The magnetization curve of the spin-(½, 3/2, 3/2, ½) Heisenberg orthogonal-dimer chain

Each cell n ∈ ℤ has spins aₙ, bₙ, cₙ and dₙ of lengths ½, 3/2, 3/2 and ½ (ħ = 1), and

H = H₀ − h Sᶻ_total, with H₀ = Σₙ [aₙ·bₙ + aₙ·cₙ + bₙ·dₙ + cₙ·dₙ + 2 (bₙ·cₙ + dₙ·aₙ₊₁)].

Bound M, the ground state's Sᶻ per cell, for h ≥ 0.

Bounds on energies, M and h are rounded outwards (lower ones down, upper ones up).

Let e(h) be the ground-state energy per cell. At h = 4.8, the translates of

K = a₁·b₁ + a₁·c₁ + b₁·d₁ + c₁·d₁ + 2 b₁·c₁ + 2 d₁·a₂ − 2.4 aᶻ₁ − 2.4 aᶻ₂ − 4.8 bᶻ₁ − 4.8 cᶻ₁ − 4.8 dᶻ₁

add up to H. The lowest sectors of K begin at −11.536 for total Sᶻ = ½ (26 states), −12.782 for 3/2 (20), −13.6 for 5/2 (12) and −13.4 for 7/2 (5). So e(4.8) ≥ −13.6.

Below, L ≤ e comes in the same way from clusters of up to eight spins, with optimized weights. A matrix-product state with ⟨H₀⟩ ≤ ε and magnetization m (both rounded safely) gives e ≤ U = ε − hm, rounded up. Reversing all spins shows that M ≥ 0 for h > 0. A ground state at h is a trial state at h′, so (h′ − h)M ≤ U(h) − L(h′), and the best h′ on each side gives the last column. A cluster certificate proves M = 4 for h > 7.001.

h | ε | m | U | L | proved M
0 | −8.99999 | 0 | −8.99999 | −9.00001 | within ±0.00002
0.6 | −8.99999 | 0 | −8.99999 | −9.00001 | 0 to 0.00004
1.2 | −8.99999 | 0 | −8.99999 | −9.00001 | 0 to 0.30
1.8 | −8.2725 | 0.5 | −9.1725 | −9.1776 | 0.28 to 0.74
2.4 | −7.1977 | 1 | −9.5977 | −9.614 | 0.70 to 1.05
3 | −6.5885 | 1.2059 | −10.2062 | −10.223 | 0.98 to 1.66
3.6 | −3.99999 | 2 | −11.19999 | −11.20001 | 1.62 to 2.01
4.2 | −3.99999 | 2 | −12.39999 | −12.40001 | 1.99996 to 2.00002
4.8 | −3.99999 | 2 | −13.59999 | −13.6 | 1.99 to 2.67
5.4 | 1.00001 | 3 | −15.19999 | −15.20001 | 2.66 to 3.01
6 | 1.00001 | 3 | −16.99999 | −17.00001 | 2.99996 to 3.00004
6.6 | 1.00001 | 3 | −18.79999 | −18.80001 | 2.99 to 3.34
7.2 | 8 | 4 | −20.8 | −20.8 | 4

The trial energy −8.99999 exceeds L(1.2) by at most 0.00002, so M ≤ 0.00002/(1.2 − h) below 1.2. For 0 < h ≤ 0.9, this keeps M within 0 to 0.00007. The trial state at h = 0 has, averaged over n, ⟨aₙ·bₙ⟩ = 0.000, ⟨aₙ·cₙ⟩ = 0.000, ⟨bₙ·dₙ⟩ = 0.000, ⟨cₙ·dₙ⟩ = 0.000, ⟨bₙ·cₙ⟩ = −3.750 and ⟨dₙ·aₙ₊₁⟩ = −0.750.

The trial energy −3.99999 − 2h exceeds L(3.6) by at most 0.00002 and L(4.8) by at most 0.00001, so 2 − 0.00002/(h − 3.6) ≤ M ≤ 2 + 0.00001/(4.8 − h) in between. For 3.9 ≤ h ≤ 4.5, this keeps M within 1.99993 to 2.00004, where 2 is 1/2 of saturation. The trial state at h = 3.6 has, averaged over n, ⟨aᶻₙ⟩ = 0.500, ⟨bᶻₙ⟩ = 0.500, ⟨cᶻₙ⟩ = 0.500, ⟨dᶻₙ⟩ = 0.500, ⟨aₙ·bₙ⟩ = 0.250, ⟨aₙ·cₙ⟩ = 0.250, ⟨bₙ·dₙ⟩ = 0.250, ⟨cₙ·dₙ⟩ = 0.250, ⟨bₙ·cₙ⟩ = −2.750 and ⟨dₙ·aₙ₊₁⟩ = 0.250.

The trial energy 1.00001 − 3h exceeds L(5.4) by at most 0.00002 and L(6.6) by at most 0.00002, so 3 − 0.00002/(h − 5.4) ≤ M ≤ 3 + 0.00002/(6.6 − h) in between. For 5.7 ≤ h ≤ 6.3, this keeps M within 2.99993 to 3.00007, where 3 is 3/4 of saturation. The trial state at h = 5.4 has, averaged over n, ⟨aᶻₙ⟩ = 0.500, ⟨bᶻₙ⟩ = 1.000, ⟨cᶻₙ⟩ = 1.000, ⟨dᶻₙ⟩ = 0.500, ⟨aₙ·bₙ⟩ = 0.500, ⟨aₙ·cₙ⟩ = 0.500, ⟨bₙ·dₙ⟩ = 0.500, ⟨cₙ·dₙ⟩ = 0.500, ⟨bₙ·cₙ⟩ = −0.750 and ⟨dₙ·aₙ₊₁⟩ = 0.250.

At h = 4.2, the rows 3.6 and 4.8 give (−11.20001 + 12.39999)/0.6 ≤ M ≤ (−12.39999 + 13.6)/0.6.

The rounded table can't prove an exactly flat plateau, but it limits how wide one can be. A state of magnetization M has ⟨H₀⟩ ≥ L + hM for every row of the first table. To be a ground state it must lie at or below every trial energy, which is possible only between the fields listed here for chosen values of M, and in any case not beyond the saturation bound 7.001.

M | ⟨H₀⟩ ≥ | lowest h | highest h
0 | −9.00001 | 0 | (−8.2725 + 9.00001)/0.5 ≤ 1.46
1 | −7.214 | (−7.214 + 8.2725)/(1 − 0.5) ≥ 2.11 | (−6.5885 + 7.214)/(1.2059 − 1) ≤ 3.04
2 | −4 | (−4 + 6.5885)/(2 − 1.2059) ≥ 3.25 | (1.00001 + 4)/(3 − 2) ≤ 5.01
3 | 0.99999 | (0.99999 + 3.99999)/(3 − 2) ≥ 4.99 | (8 − 0.99999)/(4 − 3) ≤ 7.01